Cutting a C₁₂H₁₂ hydrocarbon with one hexagon into fragments: lower bounds in the Hubbard model

The molecule is C₁₂H₁₂, with the SMILES C=CC=Cc1ccc(C=C)cc1. Its 12 carbons, numbered in that order, have one π orbital each, and the 12 bonds are 1–2–…–10, 11–12, 5–12 and 8–11. The Hamiltonian is H = −t Σ hᵢⱼ + U Σ nᵢ↑nᵢ↓, where hᵢⱼ = Σσ (c†ᵢσ cⱼσ + h.c.) hops along a bond. Here t = 1 and U = 12, so energies are in units of t.

We bound E₀, the lowest energy of this finite lattice model with 12 π electrons, using interacting pieces of at most six atoms.

Bounds are rounded outwards (lower ones down, upper ones up, after a tiny safety margin that can shift even round values). Gaps and percentages come from the printed numbers.

From above, the best determinant found, which breaks spin symmetry with |n↑ − n↓| up to 0.99, gives −1.983 and a Lanczos vector of spin 0 over 853,776 determinants gives E₀ ≤ −2.730, with a hopping energy of −5.33. For a lower bound, put xᵢ = nᵢ − 1 and qᵢ = xᵢ²/2. Since Σxᵢ = 0, the on-site terms equal 12Σqᵢ. If H is cut into pieces, E₀ is at least the sum of their lowest eigenvalues, each taken over all electron numbers N and spins S (Anderson's bound).

Start with the bonds. Each term is shared equally among those of the 12 pieces that contain it. Like pieces share a row.

piece | how many | N, S | energy ≥
−h₁₂ + 12q₁ + 6q₂ | 2 | 2, 0 | −0.4245
−h₂₃ + 6(q₂ + q₃) | 4 | 2, 0 | −0.6056
−h₄₅ + 6q₄ + 4q₅ | 6 | 2, 0 | −0.7016

So E₀ ≥ −2×0.4245 − 4×0.6056 − 6×0.7016 = −7.4810. The pieces' ground states disagree: ⟨q₉⟩ is 0.022 in {9, 10} but 0.055 in {8, 9} (the symmetry-averaged trial state has 0.018). Moving a little of a term to the piece where it contributes the higher energy raises the sum.

The next table tunes the shares, then adds a free-electron piece that spans the whole graph (its minimum is −Σ|one-electron levels|), and then lets overlapping pieces trade terms Sᵢ·Sⱼ, xᵢxⱼ and longer hops that cancel in the sum. A piece that lies inside a larger one is dropped. A linking piece is a bond that those rings miss, with its neighbours if that makes at most six.

pieces | how many | atoms in each | equal | tuned | free piece | trades | gap/hopping energy | seconds
bonds | 12 | 2 | −7.481 | −7.267 | −7.267 | −7.267 | 85% | 1.9
stars (an atom and its neighbours) | 10 | 3–4 | −4.218 | −3.188 | −3.188 | −3.152 | 7.9% | 4.2
connected triples | 14 | 3 | −4.607 | −3.547 | −3.547 | −3.512 | 15% | 5.0
hexagons with linking pieces | 5 | 4–6 | −3.796 | −2.926 | −2.926 | −2.882 | 2.9% | 10
connected sets of four | 18 | 4 | −4.287 | −3.054 | −3.054 | −2.976 | 4.6% | 9.5
bonds with all their neighbours | 10 | 4–5 | −4.034 | −2.965 | −2.965 | −2.909 | 3.4% | 10

For the hexagons with linking pieces, the three steps remove 82%, 0% and 4% of the equal shares' gap.

Here is a whole certificate on the hexagons with linking pieces, with the shares from the column “trades” rounded. One piece is left with no terms. A piece's slack is its mean in the trial state less its bound.

piece | copies | N, S | energy ≥ | slack
−h₁₂ − 0.84h₂₃ − 0.42h₃₄ + 12q₁ + 11.8q₂ + 6.99q₃ + 0.02q₄ − 0.45x₂x₃ + 0.02x₂x₄ − 1.43x₃x₄ + 0.08S₂·S₃ + 0.17S₂·S₄ − 0.05S₃·S₄ | 1 | 3, 1/2 or 5, 1/2 | −0.539 | 0.008
−0.16h₂₃ − 0.37h₃₄ − 0.3h₄₅ + 0.2q₂ + 4.96q₃ + 5.26q₄ + 0.03q₅ + 0.45x₂x₃ − 0.02x₂x₄ + 0.59x₃x₄ − 0.67x₃x₅ − 0.95x₄x₅ − 0.08S₂·S₃ − 0.17S₂·S₄ − 0.1S₃·S₄ − 0.11S₄·S₅ | 1 | 4, 2 | −0.116 | 0.022
−0.21h₃₄ − 0.7h₄₅ − 0.33(h₅₆ + h₅,₁₂) + 0.05q₃ + 6.72q₄ + 11.16q₅ + 0.28(q₆ + q₁₂) + 0.84x₃x₄ + 0.67x₃x₅ + 0.95x₄x₅ + 1.62(x₅x₆ + x₅x₁₂) − 0.37x₆x₁₂ + 0.15S₃·S₄ + 0.11S₄·S₅ + 0.12(S₅·S₆ + S₅·S₁₂) + 0.17S₆·S₁₂ | 1 | 5, 1/2 | −0.547 | 0.056
−0.67(h₅₆ + h₅,₁₂) − (h₆₇ + h₁₁,₁₂) − 0.69(h₇₈ + h₈,₁₁) + 0.81q₅ + 11.72(q₆ + q₁₂) + 11.79(q₇ + q₁₁) + 1.22q₈ − 1.62(x₅x₆ + x₅x₁₂) + 0.37x₆x₁₂ − 1.68(x₇x₈ + x₈x₁₁) + 0.3x₇x₁₁ − 0.12(S₅·S₆ + S₅·S₁₂ + S₇·S₁₁) − 0.17S₆·S₁₂ − 0.05(S₇·S₈ + S₈·S₁₁) | 1 | 6, 0 | −1.060 | 0.062
−0.31(h₇₈ + h₈,₁₁) − (h₈₉ + h₉,₁₀) + 0.21(q₇ + q₁₁) + 10.78q₈ + 12(q₉ + q₁₀) + 1.68(x₇x₈ + x₈x₁₁) − 0.3x₇x₁₁ + 0.05(S₇·S₈ + S₈·S₁₁) + 0.12S₇·S₁₁ | 1 | 4, 0 or 6, 0 | −0.643 | 0.026

So E₀ ≥ −0.539 − 0.116 − 0.547 − 1.060 − 0.643 = −2.905. The slacks add up to 0.174, which is this certificate's gap up to rounding, and 36% of that lies in the piece on {5, 6, 7, 8, 11, 12}. The best entry in the table of all the cuts gives −2.882 ≤ E₀ ≤ −2.730.